Limits on short-range order in an alloy on the pyrochlore lattice

The infinite pyrochlore lattice has sites (0,0,0), (1,1,0), (1,0,1), (0,1,1), repeated with periods (2,2,0), (2,0,2) and (0,2,2), with metric R² = x² + y² + z². A fraction θ of the sites hold solute atoms (n = 1), and the rest host atoms (n = 0). Each symmetry class of pairs has a mean P = ⟨nᵢnⱼ⟩ and a Warren–Cowley parameter α = (P − θ²)/(θ − θ²).

class | R² | example | pairs per site
1 | 2 | (0,0,0) to (1,1,0) | 3
2 | 6 | (0,0,0) to (2,−1,1) | 6
4 | 10 | (0,0,0) to (−3,1,0) | 6

Bound α₄ from both sides, over all arrangements with (θ, α₁, α₂) = (1/2, −0.2, −0.3), (1/4, −0.15, −0.25), (2/5, −0.25, −0.15), (2/5, −0.25, 0.1) or (1/6, −0.2, −0.1).

An inequality that holds in every state of a small cluster can be averaged over all the cluster's symmetry images. That makes it a linear constraint on the moments (θ, P₁, P₂, P₄) in any configuration, periodic or not. Below, a, b, c, … are the values on a cluster's sites, in order, and brackets give the classes of their pairs. Coexisting domains of periodic structures attain any weighted mean of their moments.

For (1/2, −0.2, −0.3), P = (1 + α)/4.
On the equilateral triangle a (0,0,0), b (1,1,0), c (1,0,1) [all pairs in class 1], the integer N = a+b+c has ⟨N⟩ = 3θ and ⟨N²⟩ = 3θ + 6P₁, so (N−1)(N−2) ≥ 0 gives L₁ = 1 − 3θ + 3P₁ ≥ 0.
P₁ = (3θ + L₁ − 1)/3 ≥ 1/6, so α₁ ≥ −1/3. Let I be solute atoms only where y ≡ 1 mod 2 (4-site cell, space group Imma), with moments (1/2, 1/6, 1/6, 1/6). Pure I attains it.
On (0,0,0), (1,1,0) [in class 1], L₂ = ⟨b(1−a)⟩ = θ − P₁ ≥ 0.
P₁ = θ − L₂ ≤ 1/2, so α₁ ≤ 1. Let II be the pure host, with moments (0, 0, 0, 0). Let III be the pure solute, with moments (1, 1, 1, 1). The mixture (1/2) II + (1/2) III attains it.

Now fix α₁ = −0.2, so that P₁ = 1/5.
On the equilateral triangle a (2,2,0), b (1,0,1), c (3,1,2) [all pairs in class 2], (a+b+c−1)(a+b+c−2) ≥ 0 gives L₃ = 1 − 3θ + 3P₂ ≥ 0.
P₂ = (3θ + L₃ − 1)/3 ≥ 1/6, so α₂ ≥ −1/3. Let IV be solute atoms only where y ≡ 0, 1 mod 4 (8-site cell, space group P-4m2), with moments (1/2, 1/3, 1/6, 1/3). The mixture (4/5) I + (1/5) IV attains it.
On (0,0,0), (1,1,0), (2,−1,1) [ab in class 1; ac, bc in 2], (a+b−c)(a+b−c−1) ≥ 0 gives L₄ = θ + P₁ − 2P₂ ≥ 0.
P₂ = (θ + P₁ − L₄)/2 ≤ 7/20, so α₂ ≤ 2/5. Let V be solute atoms only at (0,0,0), (3,2,1), (1,3,2), (2,1,3), with periods (4,0,0), (0,4,0), (0,0,4) (16-site cell, space group P4₃32), with moments (1/4, 0, 1/8, 0). Let VI be solute atoms only where 2x + y ≡ 0, 3 mod 4 (8-site cell, space group P4₁22), with moments (1/2, 1/6, 1/3, 1/6). The mixture (2/15) V + (4/5) VI + (1/15) III attains it.

Now fix α₂ = −0.3, so that P₁ = 1/5 and P₂ = 7/40.
On a (2,1,−1), b (1,2,−1), c (0,0,0), d (3,3,0), e (1,0,1), f (0,1,1), g (3,2,1), k (2,3,1), l (2,0,2), m (3,1,2), o (0,2,2), p (1,3,2), add these lines, whose means follow the arrows:
  4(c + d) − 6(a + b + e + f + g + k) − 8(l + m + o + p) → −60θ
  −(ce + cf + dg + dk) → −4P₁
  4(em + eo + fl + fp + gl + gp + km + ko) + ae + ag + bf + bk → 36P₂
  6(lp + mo) + 4(ek + fg) + 2(al + am + bo + bp) → 28P₄
  af + ak + be + bg − (cl + co + dm + dp) → 0, in a further class 3′, with R² = 8
  2(ao + ap + bl + bm) − (cg + ck + cm + cp + de + df + dl + do) → 0, in a further class 5, with R² = 14
Over 2¹² states the least sum is −20, so L₅ = 5 − 15θ − P₁ + 9P₂ + 7P₄ ≥ 0.
P₄ = (15θ + P₁ + L₅ − 5 − 9P₂)/7 ≥ 9/56, so α₄ ≥ −5/14. Let VII be solute atoms only at (−1,1,−2), (0,2,−2), (1,3,−2), (−1,0,−1), (1,2,−1), (2,−2,0), (3,−1,0), (0,0,0), (1,1,0), (2,2,0), (3,3,0), (2,−1,1), (1,0,1), (0,1,1), (0,−2,2), (1,−1,2), (2,0,2), (−1,1,2), (3,1,2), (0,2,2), (1,−2,3), (3,0,3), (0,0,8), with periods (4,4,0), (0,4,4), (2,−4,6) (48-site cell, space group P-1), with moments (23/48, 11/36, 5/24, 1/9). Let VIII be solute atoms only at (0,0,−4), (1,1,−4), (1,0,−3), (0,1,−3), (1,−1,−2), (−1,1,−2), (1,−2,−1), (0,−1,−1), (−1,0,−1), (−2,1,−1), (4,3,−1), (3,4,−1), (−1,−1,0), (0,0,0), (1,1,0), (2,2,0), (3,3,0), (4,4,0), (1,−4,1), (−1,−2,1), (3,−2,1), (−2,−1,1), (1,0,1), (5,0,1), (−4,1,1), (0,1,1), (3,2,1), (−2,3,1), (2,3,1), (0,5,1), (−4,2,2), (−3,3,2), (−2,4,2), (−1,5,2), (2,−3,3), (1,−2,3), (0,−1,3), (−1,0,3), (−2,1,3), (−3,2,3), (5,2,3), (4,3,3), (3,4,3), (2,5,3), (2,−2,4), (0,0,4), (−2,2,4), (3,3,4), (2,−1,5), (1,0,5), (0,1,5), (−1,2,5), (3,2,5), (2,3,5), with periods (6,6,0), (6,0,6), (0,6,6) (108-site cell, space group Imma), with moments (1/2, 53/162, 11/54, 25/162). Let IX be host atoms only where x + y − z ≡ 0 mod 8 (8-site cell, space group R-3m), with moments (5/8, 1/2, 3/8, 1/4). The mixture (6/295) VII + (234/295) I + (54/295) VIII + (1/295) IX only reaches −102/295.
On a (1,1,0), b (2,2,0), c (1,0,1), d (0,1,1), e (3,2,1), f (2,3,1), g (2,0,2), k (3,1,2), l (0,2,2), m (1,3,2), o (2,1,3), p (1,2,3), add:
  −10(a + b + c + d + e + f + g + k + l + m + o + p) → −120θ
  6(ab + cg + dl + ek + fm + op) + 5(ac + ad + be + bf + cd + ef + gk + go + ko + lm + lp + mp) → 96P₁
  2(ae + af + ag + al + bc + bd + bk + bm + ck + cl + co + dg + dm + dp + eg + em + eo + fk + fl + fp + gp + kp + lo + mo) → 48P₂
  −2(ao + ap + bo + bp + cf + cm + de + dk + el + fg + gm + kl) → −24P₄
Over 2¹² states the least sum is −40, so L₆ = 5 − 15θ + 12P₁ + 6P₂ − 3P₄ ≥ 0.
P₄ = (5 − 15θ + 12P₁ + 6P₂ − L₆)/3 ≤ 19/60, so α₄ ≤ 4/15. Let X be solute atoms only at (0,0,0), (1,5,0), (1,0,1), (3,2,1), (2,3,1), (0,5,1), (0,2,2), (1,3,2), with periods (2,0,2), (2,4,−2), (−2,4,2) (16-site cell, space group C2/c), with moments (1/2, 1/6, 1/4, 1/3). Let XI be solute atoms only at (1,0,−3), (−1,1,−2), (0,2,−2), (1,3,−2), (0,0,0), (1,1,0), (0,4,0), (1,5,0), (0,1,1), (1,4,1), (0,−1,3), (−1,0,3), (1,2,3), (0,3,3), (0,1,5), (0,2,6), with periods (2,−2,0), (4,4,0), (2,2,8) (32-site cell, space group Cmce), with moments (1/2, 5/24, 1/6, 1/3). The mixture (1/10) I + (1/10) X + (4/5) XI attains it. These bounds on α₄ span 31% of a lone pair's range, −1 to 1.

For (1/4, −0.15, −0.25), P = (1 + 3α)/16, so P₁ = 11/320 and P₂ = 1/64.
Trivially P₄ ≥ 0, so α₄ ≥ −1/3. Let XII be solute atoms only at (0,0,0), (2,3,1), (1,3,2), (1,0,5), with periods (4,2,−2), (4,−2,2), (2,4,2) (24-site cell, space group Cm), with moments (1/6, 1/12, 0, 0). Let XIII be solute atoms only where x + y + z ≡ 0 mod 4 (4-site cell, space group R-3m), with moments (1/4, 0, 0, 0). Let XIV be solute atoms only where x + y − z ≡ 0 mod 8 (8-site cell, space group R-3m), with moments (3/8, 1/4, 1/8, 0). The mixture (11/80) XII + (59/80) XIII + (1/30) V + (11/120) XIV attains it.
On a (1,1,0), b (2,2,0), c (1,0,1), d (0,1,1), e (3,2,1), f (2,3,1), g (2,0,2), k (3,1,2), l (0,2,2), m (1,3,2), add:
  −(d + f + l + m) − 2(c + e) − 4(a + b) → −16θ
  5(dl + fm) + 4(ab + ad + bf) + 3(ac + be + cd + cg + ef + ek) + 2(gk + lm) → 44P₁
  4(al + bm) + 3(ag + bk + dg + fk) + 2(ae + bc + cl + em) + af + bd + dm + fl → 32P₂
  −(cf + cm + de + el) − 3(dk + fg + gm + kl) → −16P₄
  am + bl − 2df → 0, in a further class 3, with R² = 8
Over 2¹⁰ states the least sum is −4, so L₇ = 1 − 4θ + 11P₁ + 8P₂ − 4P₄ ≥ 0.
P₄ = (1 − 4θ + 11P₁ + 8P₂ − L₇)/4 ≤ 161/1280, so α₄ ≤ 27/80. Let XV be solute atoms only at (0,0,0), (2,2,0), (−1,3,0), (1,5,0), (0,−1,3), (3,0,3), (−2,1,3), (1,2,3), with periods (4,4,0), (4,−4,0), (2,0,6) (48-site cell, space group C2/c), with moments (1/6, 0, 0, 1/12). Let XVI be solute atoms only at (0,1,1), (1,4,1), with periods (2,0,2), (0,2,2), (2,2,−4) (8-site cell, space group C2/c), with moments (1/4, 0, 1/24, 1/12). Let XVII be solute atoms only where z ≡ 0 mod 3 (12-site cell, space group I4₁/amd), with moments (1/3, 1/9, 0, 2/9). The mixture (99/320) XV + (1/160) XIII + (3/8) XVI + (99/320) XVII attains it. These bounds on α₄ span 50% of a lone pair's range, −1/3 to 1.

For (2/5, −0.25, −0.15), P = (4 + 6α)/25, so P₁ = 1/10 and P₂ = 31/250.
On the tetrahedron a (0,0,0), b (−3,1,0), c (−3,0,1), d (0,1,1) [ad, bc in 1; ab, ac, bd, cd in 4], N = a+b+c+d has ⟨N⟩ = 4θ and ⟨N²⟩ = 4θ + 4P₁ + 8P₄, so (N−1)(N−2) ≥ 0 gives L₈ = 1 − 4θ + 2P₁ + 4P₄ ≥ 0.
P₄ = (4θ + L₈ − 1 − 2P₁)/4 ≥ 1/10, so α₄ ≥ −1/4. The mixture (26/125) XIII + (24/125) V + (3/5) I attains it.
On a cluster of 14 sites, optimized weights (not listed), checked on all 2¹⁴ states, give L₉ = 5 − 14θ + 24P₁ + 8P₂ − 12P₄ ≥ 0.
P₄ = (5 − 14θ + 24P₁ + 8P₂ − L₉)/12 ≤ 349/1500, so α₄ ≤ 109/360. Let XVIII be solute atoms only at (0,−2,−2), (2,0,−2), (1,3,−2), (0,0,0), (2,2,0), (−1,3,0), (1,5,0), (2,−1,1), (0,1,1), (3,2,1), (1,4,1), (0,−1,3), (3,0,3), (−2,1,3), (1,2,3), (1,1,4), with periods (4,4,0), (4,−4,0), (2,0,6) (48-site cell, space group C2/c), with moments (1/3, 1/18, 1/12, 7/36). Let XIX be solute atoms only at (1,2,−5), (0,0,−4), (2,2,−4), (−1,3,−4), (0,−2,−2), (1,−1,−2), (−2,0,−2), (2,0,−2), (−1,1,−2), (3,1,−2), (0,2,−2), (1,3,−2), (0,0,0), (2,2,0), (−1,3,0), (1,5,0), (2,−1,1), (0,1,1), (3,2,1), (1,4,1), (1,−2,3), (0,−1,3), (−1,0,3), (3,0,3), (−2,1,3), (2,1,3), (1,2,3), (0,3,3), (2,−1,5), (1,0,5), (0,1,5), (−1,2,5), (3,2,5), (2,3,5), (1,4,5), (0,5,5), (−1,0,7), (2,1,7), (0,3,7), (1,1,8), with periods (4,4,0), (4,−4,0), (4,0,12) (96-site cell, space group C2/c), with moments (5/12, 1/9, 1/9, 5/24). The mixture (183/500) XVIII + (117/250) XIX + (83/500) X only reaches 4/15. These bounds on α₄ span 33% of a lone pair's range, −2/3 to 1.

For (2/5, −0.25, 0.1), P = (4 + 6α)/25, so P₁ = 1/10 and P₂ = 23/125.
P₄ = (4θ + L₈ − 1 − 2P₁)/4 ≥ 1/10, so α₄ ≥ −1/4. The mixture (2/5) V + (99/250) I + (51/250) VI attains it.
On a cluster of 18 sites, optimized weights (not listed), checked on all 2¹⁸ states, give L₁₀ = 20θ + 33P₁ − 18P₂ − 33P₄ ≥ 0.
P₄ = (20θ + 33P₁ − 18P₂ − L₁₀)/33 ≤ 1997/8250, so α₄ ≤ 677/1980. Let XX be solute atoms only at (1,0,−3), (−1,1,−2), (3,0,−1), (0,3,−1), (0,0,0), (−3,1,0), (5,1,0), (2,2,0), (2,6,0), (0,−3,1), (3,−2,1), (−2,−1,1), (−1,2,1), (0,5,1), (1,8,1), (1,−1,2), (−4,2,2), (4,2,2), (1,3,2), (3,5,2), (4,−1,3), (−1,0,3), (2,1,3), (0,4,4), (1,0,5), (2,3,5), (0,0,8), with periods (4,4,−4), (6,0,6), (0,6,6) (108-site cell, space group P3₂21), with moments (1/4, 0, 19/216, 5/54). The mixture (918/2375) XX + (48/2375) XVIII + (1409/2375) X only reaches 92/285. These bounds on α₄ span 36% of a lone pair's range, −2/3 to 1.

For (1/6, −0.2, −0.1), P = (1 + 5α)/36, so P₁ = 0 and P₂ = 1/72.
Trivially P₄ ≥ 0, so α₄ ≥ −1/5. The mixture (1/3) II + (5/9) XIII + (1/9) V attains it.
On a cluster of 18 sites, optimized weights (not listed), checked on all 2¹⁸ states, give L₁₁ = 90θ + 199P₁ − 42P₂ − 180P₄ ≥ 0.
P₄ = (90θ + 199P₁ − 42P₂ − L₁₁)/180 ≤ 173/2160, so α₄ ≤ 113/300. The mixture (3/38) II + (29/38) XV + (3/19) XX only reaches 69/190. These bounds on α₄ span 48% of a lone pair's range, −1/5 to 1.

The searches whose results were kept took 6 s.